Testing twelve moments of four fermion modes

The c are fermion operators, and n = c†c. Does any state have these means?
  (a) ⟨n₁⟩ = 0.9, ⟨n₂⟩ = 0.2, ⟨n₃⟩ = 0.5, ⟨n₁n₂⟩ = 0.1, ⟨n₁n₃⟩ = 0.4, ⟨n₁n₄⟩ = 0.2, ⟨n₃n₄⟩ = 0.1, ⟨c†₁c₃⟩ = 0.2, ⟨n₁c†₂c₄⟩ = −0.4, ⟨n₂c†₁c₃⟩ = 0.2, ⟨n₄c†₁c₃⟩ = 0.2, ⟨c†₁c†₄c₃c₂⟩ = 0
  (b) ⟨n₁⟩ = 0.38, ⟨n₂⟩ = 0.38, ⟨n₃⟩ = 0.32, ⟨n₁n₂⟩ = 0.36, ⟨n₁n₃⟩ = 0.16, ⟨n₁n₄⟩ = 0.16, ⟨n₃n₄⟩ = 0.1, ⟨c†₁c₃⟩ = 0.24, ⟨n₁c†₂c₄⟩ = −0.24, ⟨n₂c†₁c₃⟩ = 0.24, ⟨n₄c†₁c₃⟩ = 0, ⟨c†₁c†₄c₃c₂⟩ = 0.16
  (c) ⟨n₁⟩ = 0.7, ⟨n₂⟩ = 0.3, ⟨n₃⟩ = 0.45, ⟨n₁n₂⟩ = 0.05, ⟨n₁n₃⟩ = 0.2, ⟨n₁n₄⟩ = 0.45, ⟨n₃n₄⟩ = 0.05, ⟨c†₁c₃⟩ = 0.25, ⟨n₁c†₂c₄⟩ = −0.15, ⟨n₂c†₁c₃⟩ = 0.1, ⟨n₄c†₁c₃⟩ = 0.15, ⟨c†₁c†₄c₃c₂⟩ = 0.3
  (d) ⟨n₁⟩ = 0.5, ⟨n₂⟩ = 0.45, ⟨n₃⟩ = 0.95, ⟨n₁n₂⟩ = 0, ⟨n₁n₃⟩ = 0.45, ⟨n₁n₄⟩ = 0.05, ⟨n₃n₄⟩ = 0.05, ⟨c†₁c₃⟩ = 0.05, ⟨n₁c†₂c₄⟩ = 0, ⟨n₂c†₁c₃⟩ = 0, ⟨n₄c†₁c₃⟩ = 0.05, ⟨c†₁c†₄c₃c₂⟩ = −0.15

(a) For A = x₁·n₁c₂ + x₂·n₁c₄ + x₃·n₂c₄ + x₄·c†₃c₄c₁ with real x, every state has ⟨A†A + AA†⟩ = xᵀMx ≥ 0 (the T2 condition). Here Mᵢⱼ is the real part of ⟨Oᵢ†Oⱼ + OⱼOᵢ†⟩, for the operators O in A. The given means are real, so the adjoint of each operator has the same mean:
  M₁₁ = ⟨n₁⟩; M₁₂ = 0; M₁₃ = −⟨n₁c†₂c₄⟩; M₁₄ = −⟨c†₁c†₄c₃c₂⟩
  M₂₂ = ⟨n₁⟩; M₂₃ = ⟨n₁n₂⟩; M₂₄ = −⟨c†₁c₃⟩ + ⟨n₄c†₁c₃⟩
  M₃₃ = ⟨n₂⟩; M₃₄ = −⟨n₂c†₁c₃⟩
  M₄₄ = ⟨n₃⟩ − ⟨n₁n₃⟩ + ⟨n₁n₄⟩ − ⟨n₃n₄⟩
With the given numbers, M = [[0.9, 0, 0.4, 0], [0, 0.9, 0.1, 0], [0.4, 0.1, 0.2, −0.2], [0, 0, −0.2, 0.2]]. No principal 2 × 2 minor is negative. Completing squares,
  10xᵀMx = 2(−x₃ + x₄)² + (1/9)(9x₁ + 4x₃)² + (1/9)(9x₂ + x₃)² − (17/9)x₃².

The squared forms are independent, so a negative coefficient makes xᵀMx negative for some x, and no state has these means. For example, A = n₁c₂ − 2n₂c₄ − c†₃c₄c₁ demands ⟨n₁⟩ + 4⟨n₂⟩ + ⟨n₃⟩ − ⟨n₁n₃⟩ + ⟨n₁n₄⟩ − ⟨n₃n₄⟩ + 4⟨n₁c†₂c₄⟩ − 4⟨n₂c†₁c₃⟩ + 2⟨c†₁c†₄c₃c₂⟩ ≥ 0, but 0.9 + 4·0.2 + 0.5 − 0.4 + 0.2 − 0.1 + 4·(−0.4) − 4·0.2 = −0.5.

(b) With the given numbers, M = [[0.38, 0, 0.24, −0.16], [0, 0.38, 0.36, −0.24], [0.24, 0.36, 0.38, −0.24], [−0.16, −0.24, −0.24, 0.22]]. Completing squares,
  50xᵀMx = (1/19)(19x₁ + 12x₃ − 8x₄)² + (1/19)(19x₂ + 18x₃ − 12x₄)² + (1/19)(84x₃ + x₄)² − 377x₃².

No state has these means: A = n₁c₂ + n₁c₄ − n₂c₄ demands 2⟨n₁⟩ + ⟨n₂⟩ − 2⟨n₁n₂⟩ + 2⟨n₁c†₂c₄⟩ ≥ 0, but 2·0.38 + 0.38 − 2·0.36 + 2·(−0.24) = −0.06.

(c) With the given numbers, M = [[0.7, 0, 0.15, −0.3], [0, 0.7, 0.05, −0.1], [0.15, 0.05, 0.3, −0.1], [−0.3, −0.1, −0.1, 0.65]]. Completing squares,
  20xᵀMx = (1/14)(14x₁ + 3x₃ − 6x₄)² + (1/14)(14x₂ + x₃ − 2x₄)² + (1/259)(37x₃ − 4x₄)² + (373/37)x₄².

No square has a negative coefficient, which proves nothing by itself. But the means are those of −|1100⟩ + 2|1010⟩ + 3|1001⟩ + 2|0110⟩ + |0101⟩ + |0011⟩ (created in the order of the modes), of squared norm 20.

(d) With the given numbers, M = [[0.5, 0, 0, 0.15], [0, 0.5, 0, 0], [0, 0, 0.45, 0], [0.15, 0, 0, 0.5]]. Completing squares,
  20xᵀMx = 10x₂² + 9x₃² + (1/10)(10x₁ + 3x₄)² + (91/10)x₄².

The means pass, and are those of 3|1010⟩ − |1001⟩ + 3|0110⟩ − |0011⟩, of squared norm 20.